Temple and Schur bounds for Mn₄ as a cubane

Site 1 is Mn⁴⁺ (s = 3/2); sites 2, 3, 4 are Mn³⁺ (s = 2). H = Σ J Sᵢ·Sⱼ over 6 bonds (model values, cm⁻¹):
J = 44 on 1–3
J = 40 on 1–2, 1–4
J = −4 on 2–3, 2–4
J = −3 on 3–4
Bound E(S), the lowest energy of total spin S, and find the ground state's spin.

Bounds are rounded outwards (lower ones down, upper ones up), and the squared elements w and the terms of Schur's sum are rounded up. Errors and differences come from the printed numbers.

With S(…) summing spins, H is H₀ = −3 S₃·S₄ − 4 S₂·S(3,4) + 40 S₁·S(2,3,4) plus V = 4 S₁·S₃. If S(3,4) and S(2,3,4) have spins a and b, H₀ has Kambe's levels ε = 0.5 a(a+1) − 22 b(b+1) + 20 S(S+1) − 45. Also 4 S₁·S₃ ≥ −4×(3/2)×(2 + 1) = −18.

By Weyl, a sector's nth level is at least its nth ε − 18; ρ is this bound for n = 2. Its first Kambe state has ⟨H⟩ = η ≥ E, where each bond of V adds J × projection factors × the dot product of the groups it joins. V's squared elements w to other states follow from 6j symbols, and only nonzero ones are listed. Temple gives E ≥ η − Σw/(ρ − η) if η < ρ. The Schur complement gives E ≥ L if L < ρ and Σ w/(ε − 18 − L) ≤ η − L.

S = 9/2, 10 multiplets: (a, b) = (4, 6) at ε = −464, (3, 5) at −204, (4, 5) at −200, (2, 4) at 13, …
  η = −464 + 4×(1/3)×(−21/2) = −478, and ρ = −222.
  To (3, 5) at −204: w = 4²×117/88 < 21.273
  To (4, 5) at −200: w = 4²×39/88 < 7.091
  Temple: E ≥ −478 − 28.364/256 ≥ −478.1108.
  Schur: L = −478.1104 works, as 21.273/256.1104 + 7.091/260.1104 ≤ 0.08307 + 0.02727 = 0.11034 ≤ 0.1104.

S = 7/2, 14 multiplets: (a, b) = (3, 5) at ε = −384, (4, 5) at −380, (2, 4) at −167, (3, 4) at −164, …
  η = −384 + 4×(3/10)×(−9) = −394.8, and ρ = −398.
  To (4, 5) at −380: w = 4²×27/100 = 4.32
  To (2, 4) at −167: w = 4²×11/5 = 35.2
  To (3, 4) at −164: w = 4²×77/200 = 6.16
  To (4, 4) at −160: w = 4²×1/200 = 0.08
  Temple fails, as η ≥ ρ.
  Schur: L = −399.062 works, as 4.32/1.062 + 35.2/214.062 + 6.16/217.062 + 0.08/221.062 ≤ 4.0678 + 0.1645 + 0.0284 + 0.0004 = 4.2611 ≤ 4.262.

Diagonalization certifies −478.104998 ≤ E(9/2) ≤ −478.104997. Errors from that upper end, relative to η − E ≈ −478 + 478.104997 = 0.104997, with Schur and Ritz keeping the lowest Kambe states exactly:
  Weyl: ≥ −482 (3710%)
  Temple: ≥ −478.1108 (5.5%)
  1 state: ≥ −478.1104 (5.1%), ≤ −478 (100%)
  2 states: ≥ −478.1062 (1.1%), ≤ −478.079 (25%)
  3 states: ≥ −478.105001 (<0.01%), ≤ −478.104936 (0.058%)
Second-order perturbation theory, −478 − 21.273/260 − 7.091/264 ≈ −478.1087, is too low by 3.5% of η − E.

For other spins Weyl gives E(5/2) ≥ −325 from (2, 4), E(11/2) ≥ −262 from (4, 6), E(3/2) ≥ −251 from (1, 3), and no less for the rest. So S = 9/2 is lowest, by between −399.062 + 478.104997 = 79.042997 and −394.8 + 478.104998 = 83.304998 cm⁻¹.